The quantum defect of the 1s nd series around a charge 6 with an inner particle of mass 5 and charge −1

In atomic units and in the continuum, with a fixed centre, H = p₁²/10 + p₂²/2 − 6/r₁ − 6/r₂ + 1/r₁₂. Write its levels with L = 2 and even parity as −90 + εₙ, for n = 3, 4, …, and bound εₙ.

Final and intermediate bounds are rounded outwards (lower ones down, upper ones up), with their coefficients rounded in the safe direction. Gaps come from the printed bounds.

1. Projection. Let P put particle 1 in e^(−30r), at −90. States orthogonal to P lie above −45/2 − 18 = −81/2 even without repulsion. As ⟨r₁²⟩ = 1/300 ≤ 0.0578², Pr₁₂P ≤ √(r² + 0.0578²)P, with r = r₂. By Cauchy–Schwarz 1/r₁₂ ≥ P(Pr₁₂P)⁻¹P, so the εₙ lie above the d levels of V = −6/r + 1/√(r² + 0.0578²).

2. Tangents. With y = r/0.0578, the repulsion is 0.0578f(y)/r², where f = y²/√(1 + y²). Its slope y(y² + 2)/(1 + y²)^(3/2) rises until y = √2 and then stays above 1, so f lies above its tangents of slope at most 1, whose coefficients are rounded down here. Each gives a Coulomb potential with a 1/r² term, which is solved by lowering ℓ and n by some δ. The rows include the best of six tangents tried.
At y = 8/15, the line 0.836y − 0.196 gives V ≥ −5.164/r − 0.0114/r², δ = 2.5 − √(2.5² − 0.0228) ≤ 0.00457 and ε₃ ≥ −5.164²/(2·2.99543²) ≥ −1.48602.
At y = 3/4, the line 0.984y − 0.288 gives V ≥ −5.016/r − 0.0167/r², δ = 2.5 − √(2.5² − 0.0334) ≤ 0.00669 and ε₃ ≥ −5.016²/(2·2.99331²) ≥ −1.40405.
At y² = (√5 − 1)/2, the line y − 0.301 gives V ≥ −5/r − 0.0174/r², δ = 2.5 − √(2.5² − 0.0348) ≤ 0.00697 and ε₃ ≥ −5²/(2·2.99303²) ≥ −1.39537.

3. Trial states. The cloud of e^(−30r) has the potential 1/r − (30 + 1/r)e^(−60r) < 1/r. So outer orbitals of charge 5 give εₙ ≤ −25/(2n²), by min–max. In particular ε₃ ≤ −25/18 ≤ −1.38888.

Result: −1.39537 ≤ ε₃ ≤ −1.38888. Relative to the fully screened binding energy, 25/18, the gaps are 7.0% (slope 0.836), 1.1% (slope 0.984) and 0.47% (slope 1). Higher up, with the best of these lines each time:
−0.7840 ≤ −5²/(2·3.99303²) ≤ ε₄ ≤ −25/32 ≤ −0.7812
−0.5014 ≤ −5²/(2·4.99303²) ≤ ε₅ ≤ −1/2 = −0.5
−0.25562 ≤ −5²/(2·6.99303²) ≤ ε₇ ≤ −25/98 ≤ −0.25510
−0.031272 ≤ −5²/(2·19.99303²) ≤ ε₂₀ ≤ −1/32 = −0.03125
Every member's quantum defect lies between 0 and 0.00697.

Second case. With a fixed centre, H = p₁²/10 + p₂²/2 − 8/r₁ − 8/r₂ + 1/r₁₂. Write its levels with L = 2 and even parity as −160 + εₙ, for n = 3, 4, …, and bound εₙ.

1. Projection. Let P put particle 1 in e^(−40r), at −160. States orthogonal to P lie above −40 − 32 = −72 even without repulsion. As ⟨r₁²⟩ = 3/1600 ≤ 0.0434², Pr₁₂P ≤ √(r² + 0.0434²)P, with r = r₂. By Cauchy–Schwarz 1/r₁₂ ≥ P(Pr₁₂P)⁻¹P, so the εₙ lie above the d levels of V = −8/r + 1/√(r² + 0.0434²).

2. Tangents. With y = r/0.0434, the repulsion is 0.0434f(y)/r², where f = y²/√(1 + y²).
At y = 8/15, the line 0.836y − 0.196 gives V ≥ −7.164/r − 0.00851/r², δ = 2.5 − √(2.5² − 0.01702) ≤ 0.00341 and ε₃ ≥ −7.164²/(2·2.99659²) ≥ −2.85777.
At y = 3/4, the line 0.984y − 0.288 gives V ≥ −7.016/r − 0.0125/r², δ = 2.5 − √(2.5² − 0.025) ≤ 0.00501 and ε₃ ≥ −7.016²/(2·2.99499²) ≥ −2.74384.
At y² = (√5 − 1)/2, the line y − 0.301 gives V ≥ −7/r − 0.0131/r², δ = 2.5 − √(2.5² − 0.0262) ≤ 0.00525 and ε₃ ≥ −7²/(2·2.99475²) ≥ −2.73178.

3. Trial states. The cloud of e^(−40r) has the potential 1/r − (40 + 1/r)e^(−80r) < 1/r. So outer orbitals of charge 7 give εₙ ≤ −49/(2n²), by min–max. In particular ε₃ ≤ −49/18 ≤ −2.72222.

Result: −2.73178 ≤ ε₃ ≤ −2.72222. Relative to the fully screened binding energy, 49/18, the gaps are 5.0% (slope 0.836), 0.79% (slope 0.984) and 0.35% (slope 1). Higher up, with the best of these lines each time:
−1.5353 ≤ −7²/(2·3.99475²) ≤ ε₄ ≤ −49/32 ≤ −1.5312
−0.9821 ≤ −7²/(2·4.99475²) ≤ ε₅ ≤ −49/50 = −0.98
−0.50076 ≤ −7²/(2·6.99475²) ≤ ε₇ ≤ −1/2 = −0.5
−0.061283 ≤ −7²/(2·19.99475²) ≤ ε₂₀ ≤ −49/800 = −0.06125
Every member's quantum defect lies between 0 and 0.00525.

Third case. With a fixed centre, H = p₁²/10 + p₂²/2 − 12/r₁ − 12/r₂ + 1/r₁₂. Write its levels with L = 2 and even parity as −360 + εₙ, for n = 3, 4, …, and bound εₙ.

1. Projection. Let P put particle 1 in e^(−60r), at −360. States orthogonal to P lie above −90 − 72 = −162 even without repulsion. As ⟨r₁²⟩ = 1/1200 ≤ 0.0289², Pr₁₂P ≤ √(r² + 0.0289²)P, with r = r₂. By Cauchy–Schwarz 1/r₁₂ ≥ P(Pr₁₂P)⁻¹P, so the εₙ lie above the d levels of V = −12/r + 1/√(r² + 0.0289²).

2. Tangents. With y = r/0.0289, the repulsion is 0.0289f(y)/r², where f = y²/√(1 + y²).
At y = 8/15, the line 0.836y − 0.196 gives V ≥ −11.164/r − 0.00567/r², δ = 2.5 − √(2.5² − 0.01134) ≤ 0.00227 and ε₃ ≥ −11.164²/(2·2.99773²) ≥ −6.9347.
At y = 3/4, the line 0.984y − 0.288 gives V ≥ −11.016/r − 0.00833/r², δ = 2.5 − √(2.5² − 0.01666) ≤ 0.00334 and ε₃ ≥ −11.016²/(2·2.99666²) ≥ −6.7569.
At y² = (√5 − 1)/2, the line y − 0.301 gives V ≥ −11/r − 0.00870/r², δ = 2.5 − √(2.5² − 0.0174) ≤ 0.00349 and ε₃ ≥ −11²/(2·2.99651²) ≥ −6.7379.

3. Trial states. The cloud of e^(−60r) has the potential 1/r − (60 + 1/r)e^(−120r) < 1/r. So outer orbitals of charge 11 give εₙ ≤ −121/(2n²), by min–max. In particular ε₃ ≤ −121/18 ≤ −6.7222.

Result: −6.7379 ≤ ε₃ ≤ −6.7222. Relative to the fully screened binding energy, 121/18, the gaps are 3.2% (slope 0.836), 0.52% (slope 0.984) and 0.23% (slope 1). Higher up, with the best of these lines each time:
−3.7879 ≤ −11²/(2·3.99651²) ≤ ε₄ ≤ −121/32 ≤ −3.7812
−2.4234 ≤ −11²/(2·4.99651²) ≤ ε₅ ≤ −121/50 = −2.42
−1.2360 ≤ −11²/(2·6.99651²) ≤ ε₇ ≤ −121/98 ≤ −1.2346
−0.151303 ≤ −11²/(2·19.99651²) ≤ ε₂₀ ≤ −121/800 = −0.15125
Every member's quantum defect lies between 0 and 0.00349.